Charge transfer with three strictly correlated electrons on 9 sites of a square lattice

A finite lattice model has three electrons, at most two per site. The sites are A (0,0), B (0,1), C (4,0), D (5,0), E (6,0), F (5,1), G (6,1), H (4,2), J (6,2):

  A       C D E
  B         F G
          H   J

The gate-screened pair energy 100(1/r − 1/√(r² + 36)) is rounded to w = 84, 54, 34, 29, 20, 11, 11, 9, 7, 7, 5, 5, 4 at squared distances r² = 1, 2, 4, 5, 8, 16, 17, 20, 25, 26, 36, 37, 40. A pair on one site has w = 130. For 0 ≤ x ≤ 0.7 the mean occupations are ρ = A 0.05 + x, B 0.75 − x, C 0.25, D 0.35, E 0.7 − x, F 0.3, G 0.35, H x, J 0.25. A plan is a mixture of configurations (lists of occupied sites) with these means, and V(x) is the least mean repulsion of any plan.

The pair energies are
    A   B   C   D   E   F   G   H   J
A 130  84  11   7   5   7   5   9   4
B     130  11   7   5   7   5  11   5
C         130  84  34  54  29  34  20
D             130  84  84  54  29  29
E                 130  54  84  20  34
F                     130  84  54  54
G                         130  29  84
H                             130  34
J                                 130

Lower bounds. For a potential u on the sites, let c be the least of repulsion minus summed u over the 156 configurations. Averaging over a plan gives V(x) ≥ c + Σ u_i ρ_i(x), a line of slope u_A + u_H − u_B − u_E. Each u below is optimal at the stated x, and a configuration that attains c is in brackets.
1. At x = 0, u = (0, 1, 45, 91, 119, 61, 89, 30, 39) has c = 34 − 149 = −115 (AEH) and Σuρ = 186.35 − 90x, so V ≥ 71.35 − 90x.
2. At x = 0.7, u = (0, 1, 49, 54, 43, 79, 52, 48, 43) has c = 35 − 92 = −57 (ACJ) and Σuρ = 114.65 + 4x, so V ≥ 57.65 + 4x.
3. Lines 1 and 2 cross at x ≈ 0.15, where u = (0, 1, 50.5, 71.5, 69, 78, 75.5, 47, 50.5) has c = 40 − 122 = −82 (ADJ) and Σuρ = 149.15 − 23x, so V ≥ 67.15 − 23x.
4. Lines 1 and 3 cross at x ≈ 0.06, where u = (0, 1, 45, 66, 69, 61, 64, 30, 39) has c = 40 − 105 = −65 (ADJ) and Σuρ = 133.85 − 40x, so V ≥ 68.85 − 40x.
5. Lines 2 and 3 cross at x ≈ 0.35, where u = (0, 1, 49, 69, 58, 79, 67, 48, 43) has c = 45 − 117 = −72 (ADH) and Σuρ = 135.65 − 11x, so V ≥ 63.65 − 11x.
6. Lines 3 and 5 cross at x ≈ 0.29, where u = (0, 1, 51, 71, 68, 79, 75, 48, 51) has c = 40 − 122 = −82 (ADJ) and Σuρ = 148.65 − 21x, so V ≥ 66.65 − 21x.

Upper bounds. At both ends, and wherever the highest line changes, a plan attains it:
x = 0: 0.3 BDG + 0.3 BEF + 0.2 CEJ + 0.05 AEJ + 0.05 BCE + 0.05 BDE + 0.05 BEG costs 0.3·66 + 0.3·66 + 0.2·88 + 0.05·43 + 0.05·50 + 0.05·96 + 0.05·94 = 71.35.
Lines 1 and 4, x = 2.5/50 = 0.05: 0.35 BDG + 0.3 BEF + 0.2 CEJ + 0.05 AEH + 0.05 AEJ + 0.05 BCE costs 0.35·66 + 0.3·66 + 0.2·88 + 0.05·34 + 0.05·43 + 0.05·50 = 66.85.
Lines 4 and 3, x = 1.7/17 = 0.1: 0.3 BDG + 0.3 BEF + 0.2 CEJ + 0.1 AEH + 0.05 ADJ + 0.05 BCG costs 0.3·66 + 0.3·66 + 0.2·88 + 0.1·34 + 0.05·40 + 0.05·45 = 64.85.
Lines 3 and 6, x = 0.5/2 = 0.25: 0.3 BEF + 0.2 ADJ + 0.2 BCG + 0.15 DGH + 0.1 AEH + 0.05 CEJ costs 0.3·66 + 0.2·40 + 0.2·45 + 0.15·112 + 0.1·34 + 0.05·88 = 61.4.
Lines 6 and 5, x = 3/10 = 0.3: 0.3 BEF + 0.25 ADJ + 0.15 BCG + 0.1 AEH + 0.1 CGH + 0.1 DGH costs 0.3·66 + 0.25·40 + 0.15·45 + 0.1·34 + 0.1·92 + 0.1·112 = 60.35.
Lines 5 and 2, x = 6/15 = 0.4: 0.3 BEF + 0.25 ADJ + 0.2 CGH + 0.1 ADH + 0.1 AGH + 0.05 BCG costs 0.3·66 + 0.25·40 + 0.2·92 + 0.1·45 + 0.1·43 + 0.05·45 = 59.25.
x = 0.7: 0.3 AFH + 0.25 ADJ + 0.2 CGH + 0.1 ADH + 0.1 AGH + 0.05 BCG costs 0.3·70 + 0.25·40 + 0.2·92 + 0.1·45 + 0.1·43 + 0.05·45 = 60.45.
Mixing neighbouring plans attains it in between, so V is exact throughout. Its greatest sag below its end-to-end chord is 6.33, and relative to that the largest gap was 88% with 2 lines, 11% with 3 or 4 and 1.3% with 5.

At a kink two potentials are optimal, so their difference stops a combination of counts n from fluctuating:
x | slope | in every optimal plan
0.05 | −90 → −40 | 2n(E) + n(DG) = 2
0.1 | −40 → −23 | 34n(FH) + 23n(GJ) + 11n(CD) = 34, and also n(CDFH) = 1
0.25 | −23 → −21 | 3n(FH) + 2n(CJ) + n(AB) − n(E) = 3
0.3 | −21 → −11 | 5n(E) + 4n(GJ) + n(CD) = 5, and also n(CDE) = 1
0.4 | −11 → 4 | n(DEG) = 1
For any bias b between −90 and −40, V(x) − bx is least at x = 0.05.